7 repelling beads joined by 8 springs into two beads bridged by strands of 2, 2 and 4 springs

Classical beads a to g move in three dimensions. Each of the springs ab, ad, ag, bc, cd, ce, ef, fg has the energy r²/2, and each of the 21 pairs of beads adds 1/r, r being their distance. Springs can cross. Enclose the lowest energy E₀.

Bounds are rounded outwards (lower ones down, upper ones up), the best c down, and energies in other dimensions up. Gaps come from the printed bounds.

For any w > 0, 1/r ≥ m(w) − wr²/2 with m = (3/2)w^(1/3), and equality at w = 1/r³. Giving each pair a weight w leaves Σ m(w) plus a quadratic form in the positions, with the matrix Ω = L − L(w), where L is the springs' graph Laplacian and L(w) that of the weights. So Ω ⪰ 0 proves E₀ ≥ Σ m(w).

Equal weights. The degrees are 3, 2, 3, 2, 2, 2, 2, and det(λ − L) = λ(λ − 2)(λ² − 5λ + 5)(λ³ − 9λ² + 23λ − 14). Its lowest nonzero root, 0.8851, must cover the eigenvalue 7w of L(w), so w = 0.1264 (rounded down) and E₀ ≥ 15.80.

Paths. There are 8, 9, 4 pairs at graph distances D = 1, 2, 3. Try w = c/D³. By Cauchy–Schwarz a pair's r² is at most D times the sum of r² along a shortest path, so it loads each spring there by c/D², shared equally among such paths. The loads, divided by c, are
ag ce: 1 + 3/4 + 2/9 = 1.9722
ef fg: 1 + 2/4 + (5/3)/9 = 1.6852
ab ad bc cd: 1 + 2/4 + (7/6)/9 = 1.6296
Loads up to 1 keep Ω ⪰ 0, so c ≈ 0.5070. The unrounded c gives m ≈ 1.1961, 0.5981, 0.3987 and E₀ ≥ 16.54. Testing Ω directly allows c = 0.6226, for 17.71.

Free weights. E is convex in the Gram matrix of the beads, so its minimum in 6 dimensions is easy to find, and its unrounded distances give the best w, here rounded down.
pairs | D | r | w | m
ab ad bc cd | 1 | 1.215 | 0.557 | 1.23417
ag ce | 1 | 1.341 | 0.414 | 1.11796
ef fg | 1 | 1.233 | 0.533 | 1.21619
ac | 2 | 1.635 | 0.228 | 0.91637
af cf | 2 | 2.191 | 0.095 | 0.68444
bd | 2 | 1.453 | 0.326 | 1.03236
be bg de dg | 2 | 2.235 | 0.0895 | 0.67096
eg | 2 | 2.022 | 0.121 | 0.74191
ae cg | 3 | 2.259 | 0.0867 | 0.66389
bf df | 3 | 2.663 | 0.0529 | 0.56309
Ω has the diagonal 1.062, 0.328, 1.062, 0.328, 0.666, 0.638, 0.666, and exact elimination finds only the positive pivots 1.06, 0.143, 0.169, 0.004, 0.005, 0.004. So E₀ ≥ 18.8023. Weights of 14 digits (<0.01 s) give 18.809846, and with the best of 150 descents in 3D,
18.809846 ≤ E₀ ≤ 18.809847.

Relative to the upper bound, the gap is 16% with equal weights, 12% with paths, 5.8% with the best c and under 0.0001% with free weights. The relaxed optimum spans 3 dimensions (numerically), with Σx² = 6.33, 3.38, 1.05 along its principal axes. The best energies found in 1D (23.0835) and in 2D (19.3051) obey the same bound.